Casimir bounds for Cu₇Cr₆ as a 13-site fragment of the honeycomb lattice

Sites 1, 3, 4, 6, 9, 11, 12 are Cu²⁺ (s = 1/2); sites 2, 5, 7, 8, 10, 13 are Cr³⁺ (s = 3/2). H = Σ J Sᵢ·Sⱼ over 13 bonds (model values, cm⁻¹):
J = 10 on 1–2, 1–3, 3–4, 4–5, 4–7, 6–7, 7–9, 9–10, 9–11, 11–12, 12–13
J = 4 on 5–8, 8–10
Bound E₀, the lowest of its 524,288 energies, by splitting H into solvable pieces.

Bounds are rounded outwards (lower ones down, upper ones up). Gaps, the slack and its shares come from the printed numbers.

If H is a sum of pieces, E₀ is at least the sum of their lowest eigenvalues. S(A) sums the spins on the sites A, so S(A)² = Σ s(s+1) + 2Σ Sᵢ·Sⱼ. Two such spins of sizes a and b, coupled to c (written a ⊗ b → c), have S(A)·S(B) = [c(c+1) − a(a+1) − b(b+1)]/2. Images are under (1 12)(2 13)(3 11)(4 9)(5 10).

Minimizing each bond, E₀ ≥ −7×10×(1/2)×(3/2 + 1) − 4×10×(1/2)×(1/2 + 1) − 2×4×(3/2)×(3/2 + 1) = −147.5. That would need S₈·S(5,10) = −2×3.75 = −7.5, below its minimum −6.

A star is a site with some of its neighbours. A linear program shares the couplings among stars:
  10 S₄·S(3,5,7) ≥ −10×(1/2)×(7/2 + 1) = −22.5; likewise S₉·S(7,10,11)
  10 S₁·S(2,3) ≥ −10×(1/2)×(2 + 1) = −15; likewise S₁₂·S(11,13)
  4 S₈·S(5,10) ≥ −4×(3/2)×(3 + 1) = −24
  10 S₆·S₇ ≥ −10×(1/2)×(3/2 + 1) = −12.5
So E₀ ≥ −2×22.5 − 2×15 − 24 − 12.5 = −111.5.

Any state's mean energy bounds E₀ from above. A collinear state with 2, 3, 5, 7, 10, 11, 13 down satisfies every bond and gives −2×9 − 7×7.5 − 4×2.5 = −80.5. In a coupled state Sᵢ acts as gᵢS(A) (projection theorem), with g = 1 at first. Joining A to B adds the energy K times the product S(A)·S(B), where K = Σ J gᵢgⱼ over the bonds between them:
  Align S(2,3) to 2: g = 1/4 for s = 1/2 and 3/4 for s = 3/2.
  Align S(4,8) to 2: g = 1/4 for s = 1/2 and 3/4 for s = 3/2.
  Align S(11,13) to 2: g = 1/4 for s = 1/2 and 3/4 for s = 3/2.
  S₆ with S₇, 1/2 ⊗ 3/2 → 1: product (2 − 0.75 − 3.75)/2 = −1.25, K = 10, energy −12.5; g scales by (0.75 − 1.25)/2 = −1/4 and 5/4.
  S(11,13) with S₁₂, 2 ⊗ 1/2 → 3/2: product (3.75 − 6 − 0.75)/2 = −1.5, K = 10×(1/4) + 10×(3/4) = 10, energy −15; g scales by (6 − 1.5)/3.75 = 6/5 and −1/5.
  S(6,7) with S₁₀, 1 ⊗ 3/2 → 5/2: product (8.75 − 2 − 3.75)/2 = 1.5, K = 0, energy 0; g scales by (2 + 1.5)/8.75 = 2/5 and 3/5.
  S₁ with S(2,3), 1/2 ⊗ 2 → 3/2: product (3.75 − 0.75 − 6)/2 = −1.5, K = 10×(3/4) + 10×(1/4) = 10, energy −15; g scales by (0.75 − 1.5)/3.75 = −1/5 and 6/5.
  S(1,2,3) with S(11,12,13), 3/2 ⊗ 3/2 → 3: product (12 − 3.75 − 3.75)/2 = 2.25, K = 0, energy 0; g scales by 1/2 and 1/2.
  S(6,7,10) with S₉, 5/2 ⊗ 1/2 → 2: product (6 − 8.75 − 0.75)/2 = −1.75, K = 10×(1/2) + 10×(3/5) = 11, energy −19.25; g scales by (8.75 − 1.75)/6 = 7/6 and −1/6.
  S₅ with S(6,7,9,10), 3/2 ⊗ 2 → 7/2: product (15.75 − 3.75 − 6)/2 = 3, K = 0, energy 0; g scales by (3.75 + 3)/15.75 = 3/7 and 4/7.
  S(4,8) with S(5,6,7,9,10), 2 ⊗ 7/2 → 3/2: product (3.75 − 6 − 15.75)/2 = −9, K = 10×(1/4)×(3/7) + 10×(1/4)×(1/3) + 4×(3/7)×(3/4) + 4×(2/5)×(3/4) = 461/105, energy −1383/35; g scales by (6 − 9)/3.75 = −4/5 and 9/5.
  S(1,2,3,11,12,13) with S(4…10), 3 ⊗ 3/2 → 9/2: product (24.75 − 12 − 3.75)/2 = 4.5, K = 10×(−1/5)×(3/20) + 10×(−6/35)×(3/20) = −39/70, energy −351/140.
So E₀ ≤ −12.5 − 2×15 − 19.25 − 1383/35 − 351/140 = −3632/35, with S = 9/2.

method | certified E₀ | relative gap to −108.31
13 bonds | ≥ −147.50 | 36%
+ 19 stars | ≥ −111.50 | 2.9%
+ mixtures of S(A)², S(B)², S(A)·S(B) on pairs, ≤ 6 connected sites, stars or bicliques (0.5 s) | ≥ −111.50 | 2.9%
SDP, ⟨O†O⟩ ≥ 0 for O linear in the spins (43 moments, <0.1 s) | ≥ −177.40 | 64%
SDP, O quadratic (1351 moments, 2 s) | ≥ −108.76 | 0.42%
collinear | ≤ −80.50 | 26%
coupled | ≤ −103.77 | 4.2%
matrix-product state (80 multiplets kept, S = 9/2, 2 s) | ≤ −108.31 | 0

Uncertified ⟨Sᵢ·Sⱼ⟩, averaged over images, in the matrix-product state (coupled state in brackets): −1.16 (−1.13) on 1–2, −0.33 (−0.38) on 1–3, −0.29 (−0.13) on 3–4, −0.94 (−1.01) on 4–5, −0.92 (−0.81) on 4–7, −2.93 (−2.80) on 5–8, −1.22 (−1.25) on 6–7. The last split's slack, −108.31 + 111.5 = 3.19, divides among its pieces by how far their means in that state (from unrounded correlations) exceed their minima:
piece | mean | minimum | share with images
10 S₄·S(3,5,7) | −21.476 | −22.5 | 64%
4 S₈·S(5,10) | −23.41 | −24 | 18%
10 S₆·S₇ | −12.18 | −12.5 | 10%
10 S₁·S(2,3) | −14.89 | −15 | 7%
Rounding makes the shares total 99%.